Landau levels with both Rashba and Dresselhaus coupling

An electron in the continuum plane has H = ½π² + (σ_xπ_y − σ_yπ_x) + 0.3(σ_xπ_x − σ_yπ_y) + ½σ_z, with π = p + ½(−y, x) for a field B = 1, Pauli matrices σ and ħ = m = e = 1. With n the Landau index, the parity (−1)ⁿσ_z is conserved. Enclose E, the lowest Landau level of parity −1.

Bounds, including intermediate ones, are rounded outwards (lower ones down, upper ones up). Relative gaps and percentages come from the printed numbers.

The state (n, σ_z) has energy (n + ½) + ½σ_z. The Rashba term joins (n, ↑) to (n + 1, ↓), with the squared element 2·1·1²(n + 1) = 2(n + 1). The Dresselhaus term joins (n, ↓) to (n + 1, ↑), with 0.18(n + 1). The sector is a chain with energies aᵢ and bonds bᵢ from i to i + 1:
i | n, spin | aᵢ | bᵢ²
0 | 0, ↓ | 0 | 0.18
1 | 1, ↑ | 2 | 4
2 | 2, ↓ | 2 | 0.54
3 | 3, ↑ | 4 | 8
4 | 4, ↓ | 4 | 0.9
5 | 5, ↑ | 6 | 12
6 | 6, ↓ | 6 | 1.26
7 | 7, ↑ | 8 | 16
8 | 8, ↓ | 8 | 1.62
9 | 9, ↑ | 10 | 20

Completing the square on the lowering operator leaves 0.5 + 0.5 − 2 = −1 for ↑ and 0.5 − 0.5 − 0.18 = −0.18 for ↓, so H ≥ −1.

Cutting the chain gives upper bounds. For lower bounds, Cauchy–Schwarz trades each bond b of the tail for shifts −w and −b²/w of its two sites. If the tail then stays above ε, there are at most as many levels below ε as negative pivots dᵢ = aᵢ − ε − bᵢ²/dᵢ₊₁.

Keep 4 sites, with w alternating between 2 and 0.21 from b₃ on. Site 4 becomes 4 − 0.21 − 8/2 ≥ −0.210, and site 5 becomes 6 − 2 − 0.9/0.21 ≥ −0.286. Every two sites these rise by 0 and 0.29. At ε = −0.366:
  d₃ = 4.366 − 2 ≈ 2.366
  d₂ = 2.366 − 0.54/2.366 ≈ 2.1378
  d₁ = 2.366 − 4/2.1378 ≈ 0.4949
  d₀ = 0.366 − 0.18/0.4949 ≈ 0.0023
With no negative pivots, E ≥ −0.366. The plain cut at ε = −0.338 has
  d₃ = 4.338
  d₂ = 2.338 − 0.54/4.338 ≈ 2.2135
  d₁ = 2.338 − 4/2.2135 ≈ 0.5309
  d₀ = 0.338 − 0.18/0.5309 ≈ −0.0010
With one negative pivot, E ≤ −0.338.

Keep 8 sites, with w alternating between 2 and 0.2 from b₇ on. Site 8 becomes 8 − 0.2 − 16/2 ≥ −0.2000000, and site 9 becomes 10 − 2 − 1.62/0.2 ≥ −0.1000000. Every two sites these rise by 0 and 0.20. At ε = −0.3631752:
  d₇ = 8.3631752 − 2 ≈ 6.3632
  d₆ = 6.3631752 − 1.26/6.3632 ≈ 6.16516
  d₅ = 6.3631752 − 12/6.16516 ≈ 4.416754
  d₄ = 4.3631752 − 0.9/4.416754 ≈ 4.1594056
  d₃ = 4.3631752 − 8/4.1594056 ≈ 2.4398235
  d₂ = 2.3631752 − 0.54/2.4398235 ≈ 2.14184771
  d₁ = 2.3631752 − 4/2.14184771 ≈ 0.49562879
  d₀ = 0.3631752 − 0.18/0.49562879 ≈ 0.00000017
With no negative pivots, E ≥ −0.3631752. The plain cut at ε = −0.3631676 has
  d₇ = 8.3631676
  d₆ = 6.3631676 − 1.26/8.3631676 ≈ 6.21250698
  d₅ = 6.3631676 − 12/6.21250698 ≈ 4.43158023
  d₄ = 4.3631676 − 0.9/4.43158023 ≈ 4.160079773
  d₃ = 4.3631676 − 8/4.160079773 ≈ 2.4401275535
  d₂ = 2.3631676 − 0.54/2.4401275535 ≈ 2.1418676933
  d₁ = 2.3631676 − 4/2.1418676933 ≈ 0.495638615
  d₀ = 0.3631676 − 0.18/0.495638615 ≈ −0.00000023
With one negative pivot, E ≤ −0.3631676.

In exact arithmetic, with gaps relative to the cyclotron energy 1:
sites | first w | lower | upper | relative gap | seconds
1 | 0.43 | −0.44 | 0.01 | 0.45 | 0.03
2 | 2 | −0.43 | −0.08 | 0.35 | 0.03
3 | 0.23 | −0.366 | −0.310 | 0.056 | 0.03
4 | 2 | −0.366 | −0.338 | 0.028 | 0.03
5 | 0.21 | −0.3633 | −0.3611 | 0.0022 | 0.04
6 | 2 | −0.36321 | −0.36251 | 7.0e-4 | 0.03
8 | 2 | −0.3631752 | −0.3631676 | 7.6e-6 | 0.04
10 | 2 | −0.363174926 | −0.363174882 | 4.4e-8 | 0.04

The eigenstate's weights on sites 0 to 7 are about 0.4068, 0.2981, 0.2599, 0.0236, 0.0109, 5.0e-4, 1.6e-4 and 4.9e-6 (uncertified). They give ⟨σ_z⟩ ≈ −0.356. Second-order perturbation theory from site 0 gives 0 − 0.18/2 ≈ −0.090, which is above the best upper bound by 27% of 1.

The first three levels of each parity:
parity | level | lower | upper
+1 | 1 | −0.52283 | −0.52282
+1 | 2 | 0.43977 | 0.43978
+1 | 3 | 1.69759 | 1.69760
−1 | 1 | −0.36318 | −0.36317
−1 | 2 | 0.19320 | 0.19321
−1 | 3 | 1.06597 | 1.06598
The ground level has parity +1, and the first gap lies between 0.15964 and 0.15966, against 1 without spin–orbit coupling.